7 repelling beads joined by 8 springs

Classical beads a to g move in three dimensions. Each of the springs ab, ad, bc, bd, cd, cf, cg, de has the energy r²/2, and each of the 21 pairs of beads adds 1/r², r being their distance. Springs can cross. Enclose the lowest energy E₀.

Bounds are rounded outwards (lower ones down, upper ones up), the best c down, and energies in other dimensions up. Gaps come from the printed bounds.

For any w > 0, 1/r² ≥ m(w) − wr²/2 with m = √(2w), and equality at w = 2/r⁴. Giving each pair a weight w leaves Σ m(w) plus a quadratic form in the positions, with the matrix Ω = L − L(w), where L is the springs' graph Laplacian and L(w) that of the weights. So Ω ⪰ 0 proves E₀ ≥ Σ m(w).

Equal weights. The degrees are 2, 3, 4, 4, 1, 1, 1, and det(λ − L) = λ(λ − 1)(λ⁵ − 15λ⁴ + 81λ³ − 189λ² + 180λ − 56). Its lowest nonzero root, 0.61504, must cover the eigenvalue 7w of L(w), so w = 0.08786 (rounded down) and E₀ ≥ 8.80.

Paths. There are 8, 9, 4 pairs at graph distances D = 1, 2, 3. Try w = c/D⁴. By Cauchy–Schwarz a pair's r² is at most D times the sum of r² along a shortest path, so it loads each spring there by c/D³, shared equally among such paths. The loads, divided by c, are
cd: 1 + (7/2)/8 + 3/27 = 1.5486
cf cg de: 1 + 3/8 + 2/27 = 1.4491
bc: 1 + (5/2)/8 + 1/27 = 1.3495
ad: 1 + (3/2)/8 + 1/27 = 1.2245
bd: 1 + 1/8 = 1.125
ab: 1 + (1/2)/8 + 1/27 = 1.0995
Loads up to 1 keep Ω ⪰ 0, so c ≈ 0.6457. The unrounded c gives m ≈ 1.1364, 0.2841, 0.1263 and E₀ ≥ 12.15. Testing Ω directly allows c = 0.7293, for 12.91.

Free weights. E is convex in the Gram matrix of the beads, so its minimum in 6 dimensions is easy to find, and its unrounded distances give the best w, here rounded down.
pairs | D | r | w | m
ab | 1 | 1.203 | 0.956 | 1.38275
ad | 1 | 1.288 | 0.726 | 1.20499
bc | 1 | 1.285 | 0.732 | 1.20996
bd | 1 | 1.194 | 0.983 | 1.40214
cd | 1 | 1.412 | 0.503 | 1.00300
cf cg | 1 | 1.346 | 0.609 | 1.10363
de | 1 | 1.332 | 0.636 | 1.12783
ac | 2 | 2.293 | 0.0723 | 0.38026
ae | 2 | 2.181 | 0.0883 | 0.42024
be | 2 | 2.517 | 0.0498 | 0.31559
bf bg | 2 | 2.323 | 0.0687 | 0.37068
ce | 2 | 2.497 | 0.0514 | 0.32062
df dg | 2 | 2.480 | 0.0528 | 0.32496
fg | 2 | 2.027 | 0.118 | 0.48580
af ag | 3 | 3.328 | 0.0163 | 0.18055
ef eg | 3 | 3.351 | 0.0158 | 0.17776
Ω has the diagonal 0.125, 0.142, 1.423, 1.046, 0.143, 0.119, 0.119, and exact elimination finds only the positive pivots 0.125, 0.126, 0.916, 0.005, 0.0004, 0.0007. So E₀ ≥ 13.5683. Weights of 14 digits (<0.01 s) give 13.573522, and with the best of 150 descents in 3D,
13.573522 ≤ E₀ ≤ 13.573523.

Relative to the upper bound, the gap is 35% with equal weights, 10% with paths, 4.9% with the best c and under 0.0001% with free weights. The relaxed optimum spans 3 dimensions (numerically), with Σx² = 9.98, 3.39, 2.05 along its principal axes. The best energies found in 1D (17.5840) and in 2D (13.6215) obey the same bound.